Quantum bond vibrations in an acyclic C₁₄H₁₆ skeleton

In a Su–Schrieffer–Heeger model without Coulomb terms, 14 π electrons in all, each of spin ½, move on 14 carbon atoms, bonded along 1–2–3–4–5–6–7–8, 3–14, 4–13, 5–11–12, 6–9–10. The one-electron matrix h has −t on each of the 13 bonds, and each t is the coordinate of its own untruncated oscillator, with the potential (t − 1)²/κ and the quantum ω. In units of an unstrained bond's hopping, κ = 0.5 and ω = 0.1. Enclose the ground energy E, counted from the free oscillators' zero-point energy.

Bounds are rounded outwards (lower ones down, upper ones up), and both terms of a bond's energy are rounded so as to lower it. The tables' gaps come from the printed numbers.

At t = 1, det(x + h) = (x − 1)²(x + 1)²(x¹⁰ − 11x⁸ + 39x⁶ − 49x⁴ + 15x² − 1). The occupied Hückel levels are −2.288, −1.852, −1.390, −1.000, −1.000, −0.557, −0.305, which give −16.784. A Lewis structure that doubles 1–2, 3–14, 4–13, 5–6, 7–8, 9–10, 11–12, at t = 1.5, gives E ≤ −7·2.5 = −17.5.

At any geometry the electrons' energy is at least −tr|X|, with X = h − μ, and tr|X| ≤ tr(A + XA⁻¹X)/2 for every matrix A > 0. That is quadratic in the t's, so H lies above a set of softened harmonic oscillators. For μ = 0 and a diagonal A, each atom adds −A/2. A bond gains −ct², with c the mean of 1/A on its two atoms, and its ground energy is −c/(1 − κc) + (ω/2)(√(1 − κc) − 1).
A = 1.9, as in McClelland's bound, gives E ≥ −14·0.95 − 13(0.7143 + 0.0071) = −22.6782. Better, take A = 1.4 on the six atoms with one bond, 2 on the four atoms with two bonds and 2.3 on the four atoms with three bonds:
four bonds of type 1–2: c = 17/28, 1 − κc = 39/56, energy −0.8718 − 0.0083
two bonds of type 1–3: c = 185/322, 1 − κc = 459/644, energy −0.8062 − 0.0078
four bonds of type 2–3: c = 43/92, 1 − κc = 141/184, energy −0.61 − 0.0063
three bonds of type 3–3: c = 10/23, 1 − κc = 18/23, energy −0.5556 − 0.0058
So E ≥ −(6·1.4 + 4·2 + 4·2.3)/2 − 4·0.8801 − 2·0.814 − 4·0.6163 − 3·0.5614 = −22.0978.

From above, relaxing the bonds to t = 1 + κp, with p the bond order, moves the levels to −2.90, −2.40, −1.86, −1.46, −1.45, −0.89, −0.52, at an elastic cost of 3.109. From the unrounded levels, that determinant gives E ≤ −19.840, and mixing in states with one phonon and one electron–hole pair gives E ≤ −19.866 (10 ms). The unrounded levels' HOMO–LUMO gap goes from 0.609 to 1.036. The tables give upper minus lower bound relative to the upper bound's gain over Hückel, here 3.082. The choice A = |X|, with μ at the Fermi level, makes the inequality exact at one geometry. At the relaxed one its diagonal is 1.37, 1.79, 2.05, 2.05, 1.90, 1.93, 1.80, 1.32, 1.80, 1.32, 1.80, 1.32, 1.23, 1.26. The first two rows are worked above, and each later bound is a separate certificate with a full matrix A.
A | E ≥ | gap
a number | −22.6782 | 91%
by number of bonds | −22.0978 | 72%
|X| with every t ≈ 1.32 | −20.326 | 15%
|X| at the relaxed geometry | −19.983 | 3.8%
optimized (7 ms) | −19.981 | 3.7%

At the relaxed geometry the comparison potential touches the true one and is convex, so for classical nuclei that geometry is the global minimum (to 10⁻⁶ in energy). The optimized A leaves frequencies of 0.68, 0.70, 0.71, 0.71, 0.74, 0.76, 0.78, 0.82, 0.85, 0.85, 0.86, 0.87, 0.88 times ω. Against the determinant it loses 0.141, 1.1% of that in the potential's minimum and 98.9% in zero-point energy, while the phonon admixture gains 0.026. Uncertified:
bonds | Hückel p | relaxed t | mean t in the lower bound
1–2 | 0.91 | 1.47 | 1.46
2–3 | 0.41 | 1.18 | 1.18
3–4 | 0.37 | 1.16 | 1.16
3–14 | 0.83 | 1.44 | 1.43
4–5 | 0.42 | 1.19 | 1.19
4–13 | 0.81 | 1.43 | 1.42
5–6 | 0.64 | 1.36 | 1.35
5–11 | 0.46 | 1.20 | 1.20
6–7, 6–9 | 0.45 | 1.20 | 1.20
7–8, 9–10 | 0.88 | 1.46 | 1.45
11–12 | 0.88 | 1.45 | 1.45

one change | range of relaxed t | E ≥, relaxed A | E ≥, optimized A | E ≤ | gap
ω = 0.03 | as above | −19.884 | −19.883 | −19.848 | 1.1%
ω = 0.3 | as above | −20.267 | −20.253 | −19.912 | 11%
ω = 0.5 | as above | −20.550 | −20.515 | −19.952 | 18%
ω = 1 | as above | −21.260 | −21.138 | −20.033 | 34%
κ = 0.1 | 1.04 to 1.09 | −17.422 | −17.421 | −17.393 | 4.6%
κ = 0.2 | 1.07 to 1.18 | −18.060 | −18.059 | −18.005 | 4.4%
κ = 0.3 | 1.10 to 1.28 | −18.699 | −18.698 | −18.622 | 4.1%
κ = 1.2 | 1.33 to 2.15 | −24.533 | −24.530 | −24.323 | 2.7%
κ = 1.5 | 1.39 to 2.44 | −26.511 | −26.508 | −26.274 | 2.5%